Electrons at fillings 2/11, 1/3 and 1/2 of the n = 1 Landau level, with Rytova–Keldysh screening

Spin-polarized electrons on the infinite plane are confined to the n = 1 Landau level, with ν particles per flux quantum. Lengths are in magnetic lengths ℓ, and energies in e²/ℓ. The sheet is polarizable, with screening length 0.6. The pair potential is v(r) = ∫₀^∞ exp(−z) dz/√(r² + 0.36z²), with transform v̂(k) = 2π/(k(1 + 0.6k)). The level's form factor is F = 1 − (1/2)x, with x = k². We bound ε, the least interaction energy per particle less the uniform mean field, in this projected model.

Bounds are rounded outwards: lower ones and their terms down, and upper ones (the trial states' energies) up. Gaps and percentages come from the printed numbers.

The guiding centres Rⱼ have a structure factor s = ⟨|Σⱼ exp(ik·Rⱼ)|²⟩/N ≥ 0, averaged over angles and without the mean density's peak. Write x = k² and [f] = ∫s f exp(−x/2) dx. A particle has on average aₘ = 2ν − 2(−1)ᵐ + [Lₘ] ≥ 0 partners of relative angular momentum m, with Laguerre's Lₘ(x). The statistics make aₘ = 0 for even m. With U = (1 − (1/2)x)² v̂/(4π), ε = ε₀ + [U]/2, where ε₀ = −½∫U exp(−x/2) dx = −0.32633, rounded down. Since s ≥ 0, any W ≤ U has [W] ≤ [U]. A certificate is a W whose moment the constraints bound from below. Interval arithmetic proves each inequality for all x > 0.

Those are the pair constraints. For three-fermion operators O, ⟨O†O + OO†⟩ ≥ 0 gives matrix conditions on the same unknowns. T2 is for a pair with odd m and a hole with angular momentum j about it, up to some m + j. Its diagonal is aₘ/4 + [ψ] ≥ 1, where ψ = 2(i!/(i + l)!) xˡ Lᵢ⁽ˡ⁾(x)² exp(−x/2), i = min(m, j) and l = |m − j|. T1 is for three particles, up to some total angular momentum, and starts with 3a₁ + a₃ ≥ 16 − 16/(3ν).

ν = 2/11.
W = 0.1315L₀ + 0.0583L₁ + 0.0747L₂ + 0.0289L₃ + 0.0103L₄ + 0.0031L₅ = 0.3068 − 0.3511x + 0.2542x²/2 − 0.1011x³/6 + 0.0258x⁴/24 − 0.0031x⁵/120 ≤ U

x | 0.5 | 1 | 1.4 | 2 | 4 | 5.4 | 7 | 10
U | 0.2793 | 0.0781 | 0.0222 | 0 | 0.1136 | 0.2597 | 0.4565 | 0.8731
W | 0.1610 | 0.0670 | 0.0221 | −0.0054 | 0.1063 | 0.2593 | 0.4443 | 0.8225

So [W] = 0.2524 − 0.6136ν + 0.0583a₁ + 0.0289a₃ + 0.0031a₅, and ε ≥ −0.32633 + 0.07041 = −0.25592.

ν = 1/3. Use T2 for m = 1 and j = 2, with ψ = x(2 − x)² exp(−x/2). The optimum with pair constraints alone violates it, with a₁/4 + [ψ] = 0.772.
W = 0.0368L₀ + 0.005375L₁ + 0.0304L₂ + 0.0034L₃ + 0.0215ψ = 0.075975 − 0.076375x + 0.0406x²/2 − 0.0034x³/6 + 0.0215ψ ≤ U

x | 0.5 | 1 | 1.9 | 4 | 6.9 | 12.4
U | 0.2793 | 0.0781 | 0.0005 | 0.1136 | 0.4435 | 1.233
W | 0.0616 | 0.0324 | 0.0004 | 0.1056 | 0.4424 | 1.228

So [W] = 0.13835 − 0.15195ν + 0.0034a₃ + 0.0215(a₁/4 + [ψ] − 1), and ε ≥ −0.32633 + 0.04385 = −0.28248.

ν = 1/2. Use T2 for m = 1 and j = 2, with ψ = x(2 − x)² exp(−x/2). The optimum with pair constraints alone violates it, with a₁/4 + [ψ] = 0.700.
W = 0.0494L₀ + 0.017975L₁ + 0.0333L₂ + 0.0037L₃ + 0.0275ψ = 0.104375 − 0.095675x + 0.0444x²/2 − 0.0037x³/6 + 0.0275ψ ≤ U

x | 0.5 | 1 | 1.7 | 4 | 7.3 | 12.7
U | 0.2793 | 0.0781 | 0.0048 | 0.1136 | 0.4958 | 1.280
W | 0.0861 | 0.0470 | 0.0047 | 0.0970 | 0.4957 | 1.277

So [W] ≥ 0.06490 + 0.0275(a₁/4 + [ψ] − 1) + 0.0037(3a₁ + a₃ − 16/3), and ε ≥ −0.32633 + 0.03245 = −0.29388.

Upper bounds come from Hartree–Fock states. Uniform occupation gives νε₀, and each density wave adds its direct energy less its exchange.

State | ν = 2/11 | ν = 1/3 | ν = 1/2
uniform occupation | −0.0593 | −0.1087 | −0.1631
stripes | −0.2064 (period 5.7) | −0.2428 (period 5.1) | −0.2666 (period 5.1)
triangular Wigner crystal | −0.2384 | −0.2545 | −0.2646
triangular crystal of 2-particle bubbles | −0.1893 | −0.2511 | −0.2708
triangular crystal of 3-particle bubbles | – | −0.2260 | −0.2668

Optimized lower bounds follow, first from the pair constraints up to a given m, and last with one group of them left out.

Constraints | ν = 2/11 | ν = 1/3 | ν = 1/2 | Time
s ≥ 0 alone | −0.3264 | −0.3264 | −0.3264 | –
m ≤ 1 | −0.3264 | −0.3264 | −0.3264 | 0.03 s
m ≤ 3 | −0.2670 | −0.2849 | −0.2988 | 0.04 s
m ≤ 5 | −0.2558 | −0.2844 | −0.2987 | 0.06 s
m ≤ 7 | −0.2533 | −0.2839 | −0.2987 | 0.07 s
m ≤ 11 | −0.2530 | −0.2837 | −0.2985 | 0.09 s
m ≤ 15 | −0.2529 | −0.2836 | −0.2982 | 0.1 s
m ≤ 19 | −0.2528 | −0.2836 | −0.2982 | 0.1 s
pairs and T1 to 15 | −0.2528 | −0.2836 | −0.2913 | 0.2 s
pairs and T2 to 4 | −0.2528 | −0.2823 | −0.2939 | 0.2 s
pairs and T2 to 10 | −0.2526 | −0.2774 | −0.2898 | 0.4 s
pairs and T1 to 15 and T2 to 16 | −0.2521 | −0.2747 | −0.2876 | 1.4 s
m ≤ 19 without the statistics' zeros | −0.2529 | −0.2839 | −0.2986 | –
m ≤ 19 without aₘ ≥ 0 | −0.2810 | −0.2894 | −0.2987 | –

With gaps relative to the best trial state's gain over uniform occupation:
At ν = 2/11, −0.2521 ≤ ε ≤ −0.2384 (7.6%); T1 and T2 close 4.9% of the gap that pairs leave.
At ν = 1/3, −0.2747 ≤ ε ≤ −0.2545 (14%); T1 and T2 close 31% of the gap that pairs leave.
At ν = 1/2, −0.2876 ≤ ε ≤ −0.2708 (16%); T1 and T2 close 39% of the gap that pairs leave.

The first amplitudes at the relaxations' optima are uncertified, and 0 means under 0.0005.

m | 1 | 3 | 5 | 7
pseudopotential Vₘ | 0.384 | 0.295 | 0.226 | 0.190
ν = 2/11: aₘ with pair constraints | 0 | 0 | 0 | 0
with T1 and T2 | 0 | 0 | 0 | 0.58
in the best trial state | 0.01 | 0.09 | 0.46 | 1.09
ν = 1/3: aₘ with pair constraints | 0.13 | 0 | 4.99 | 1.38
with T1 and T2 | 0.61 | 0 | 2.83 | 1.50
in the best trial state | 0.28 | 1.40 | 2.08 | 1.52
ν = 1/2: aₘ with pair constraints | 1.49 | 0 | 5.08 | 1.71
with T1 and T2 | 1.46 | 0.99 | 3.12 | 2.11
in the best trial state | 1.46 | 1.64 | 2.28 | 2.47